A one-dimensional cluster ABCD with contact forces

The real line holds one particle A of mass 2, one particle B of mass 4, one particle C of mass 2 and one particle D of mass 1. H = Σpᵢ²/2mᵢ + Σgᵢⱼδ(xᵢ − xⱼ) over six pairs (ħ = 1), where g(AB) = 1, g(AC) = −4, g(AD) = −2, g(BC) = −3, g(BD) = −4 and g(CD) = 0. Is ABCD stable, and where is the bottom E of its spectrum?

Decimal bounds, including those on the margin of stability, are rounded outwards (lower ones down, upper ones up). Percentages come from the printed bounds.

A pair of reduced mass μ has the cusp exp(−κ|x|), with κ = −μg: κ(AB) = −1 × 4/3 = −4/3, κ(AC) = 4 × 1 = 4, κ(AD) = 2 × 2/3 = 4/3, κ(BC) = 3 × 4/3 = 4, κ(BD) = 4 × 4/5 = 16/5 and κ(CD) = 0 × 2/3 = 0. So AC is bound at −½ × 4 × 4 = −8, AD is bound at −½ × 4/3 × 2 = −4/3, BC is bound at −½ × 4 × 3 = −6 and BD is bound at −½ × 16/5 × 4 = −32/5.

Hall–Post: the internal kinetic energy is the sum of the pairs' relative ones with weights (mᵢ + mⱼ)/9, and each weight divides that pair's energy. Dropping the AB repulsion leaves E ≥ −8/(4/9) − (4/3)/(1/3) − 6/(2/3) − (32/5)/(5/9) = −1063/25 = −42.5200.

Barta: E is at least the least Hψ/ψ of any positive ψ. The product ψ of the six cusps cancels every δ, and decays in each gap at the rate a = Σκ of the pairs spanning it. With vᵢ = −∂ᵢ ln ψ/mᵢ, the twelve orderings up to reflection have
ordering | a | v | Hψ/ψ = −Σ½mv² | probability, rounded to sum to 1
ABCD | 4, 188/15, 68/15 | −2, −32/15, 4, 68/15 | −1772/45 | 0.0612
ABDC | 4, 188/15, 8 | −2, −32/15, 68/15, 4 | −1772/45 | 0.0347
ACBD | 4, 4, 68/15 | −2, 0, −2/15, 68/15 | −644/45 | 0.1916
ACDB | 4, 4, 88/15 | −2, 0, −28/15, 22/15 | −452/45 | 0.1481
ADBC | 4, 88/15, 8 | −2, −28/15, −8/15, 4 | −1004/45 | 0.0740
ADCB | 4, 88/15, 88/15 | −2, −28/15, 0, 22/15 | −452/45 | 0.1009
BACD | 88/15, 188/15, 68/15 | −22/15, −10/3, 4, 68/15 | −1876/45 | 0.0417
BADC | 88/15, 188/15, 8 | −22/15, −10/3, 68/15, 4 | −1876/45 | 0.0236
BCAD | 88/15, 88/15, 68/15 | −22/15, 0, 2/3, 68/15 | −676/45 | 0.0891
BDAC | 88/15, 4, 8 | −22/15, 28/15, −2, 4 | −1172/45 | 0.0740
CABD | 8, 4, 68/15 | −4, 2, −2/15, 68/15 | −1364/45 | 0.0958
CBAD | 8, 88/15, 68/15 | −4, 8/15, 2/3, 68/15 | −1228/45 | 0.0653
The least value, in BACD and BADC, proves E ≥ −1876/45 ≥ −41.6889. The probabilities go as 1/Πa, and averaging with their unrounded values gives E ≤ −404348/18945 ≤ −21.3432.

The v need not be a gradient. Squaring ∂ᵢ + mᵢvᵢ proves E ≥ −max Σ½mv² whenever the separation speeds of two neighbours, before and after their exchange, add up to at least −2g: −2 for AB, 8 for AC, 4 for AD, 6 for BC, 8 for BD and 0 for CD. The optimum rounds to this, with v reversed and negated in mirror images.
ordering | v | Σ½mv²
ABCD | −1.45, −1.71, 3.1, 3.55 | 23.86195
ABDC | −1.48, −1.69, 3.55, 3.1 | 23.81385
ACBD | −3.34, −0.47, 0.72, 4.78 | 23.8375
ACDB | −3.56, 0.06, −1.75, 2.19 | 23.80065
ADBC | −2.68, −2.6, 0.16, 3.64 | 23.8632
ADCB | −3.35, −2.04, −0.23, 2.29 | 23.8444
BACD | −0.97, −2.71, 2.92, 3.49 | 23.84235
BADC | −0.95, −2.74, 3.48, 2.91 | 23.8359
BCAD | −2.04, −0.32, 2.05, 4.74 | 23.8619
BDAC | −1.99, 1.61, −0.61, 3.77 | 23.80125
CABD | −3.47, 1.66, −0.16, 4.24 | 23.8365
CBAD | −3.7, 0.58, 0.4, 4.32 | 23.854
In ACBD, for instance, AC has 2.87 + 5.13 = 8 with CABD, CB has 1.19 + 4.81 = 6 with ABCD and BD has 4.06 + 3.94 = 8 with ACDB. Hence E ≥ −23.8632.

For an upper bound, let the rate in a gap depend freely on the two groups that it separates: a = 5.3 for A–BCD, 7.1 for B–ACD, 7.5 for C–ABD, 4.4 for D–ABC, 11.4 for AB–CD, 5.4 for AC–BD and 7.2 for AD–BC.
ordering | probability, rounded to sum to 1 | v | Σ½mv² | contacts Σga
ABCD | 0.0780 | −2.65, −1.525, 3.5, 4.4 | 33.60 | 5.3 − 34.2 = −28.9
ABDC | 0.0458 | −2.65, −1.525, 3.9, 3.75 | 33.34 | 5.3 − 45.6 = −40.3
ACBD | 0.1647 | −2.65, −0.05, 0.25, 4.4 | 16.83 | −21.2 − 16.2 − 17.6 = −55
ACDB | 0.1021 | −2.65, −0.05, −1.7, 1.775 | 14.77 | −21.2 − 28.4 = −49.6
ADBC | 0.0725 | −2.65, −1.9, −0.075, 3.75 | 22.90 | −10.6 − 28.8 − 22.5 = −61.9
ADCB | 0.0765 | −2.65, −1.9, 0.05, 1.775 | 15.13 | −10.6 − 21.3 = −31.9
BACD | 0.0582 | −1.775, −2.15, 3.5, 4.4 | 32.85 | 7.1 − 45.6 = −38.5
BADC | 0.0342 | −1.775, −2.15, 3.9, 3.75 | 32.59 | 7.1 − 22.8 = −15.7
BCAD | 0.0922 | −1.775, −0.05, 1.4, 4.4 | 17.94 | −21.3 − 28.8 − 8.8 = −58.9
BDAC | 0.0721 | −1.775, 1.7, −1.05, 3.75 | 22.91 | −28.4 − 10.8 − 30 = −69.2
CABD | 0.1164 | −3.75, 1.05, 0.25, 4.4 | 24.97 | −30 + 5.4 − 17.6 = −42.2
CBAD | 0.0873 | −3.75, 0.075, 1.4, 4.4 | 25.71 | −22.5 + 7.2 − 8.8 = −24.1
The unrounded entries give E ≤ −22.6345, and sums of 3, 8 and 24 such functions give −22.8506, −22.9734 and −23.0317 (1.0 s).

Against E ≤ −23.0317, relative gaps are 85% for Hall–Post, 81% for Barta and 3.5% for the unrounded v, whose bound is −23.8395 (20 ms). Dropping the AB repulsion lowers that to −26.190. Uncertified, the optimum's multipliers (and the trial state) give probability 0.134 (0.156) to ACBD, 0.129 (0.113) to CABD and 0.083 (0.092) to BCAD, the trial state's three likeliest orderings, while ⟨δ⟩ is 1.90 (2.38) for AB, 4.28 (4.17) for AC, 2.44 (2.39) for AD, 4.47 (4.28) for BC, 3.54 (3.55) for BD and 2.31 (2.32) for CD.

The same bound on the fragments gives thresholds of −72/5 for AC + BD, at least −13.7176 for D + ABC, at least −12.6137 for A + BCD, at least −9.5510 for B + ACD, at least −7.9178 for C + ABD, −22/3 for AD + BC and 0 for AB + CD. So ABCD is stable, by at least 8.6317 and at most 9.4395, against AC + BD.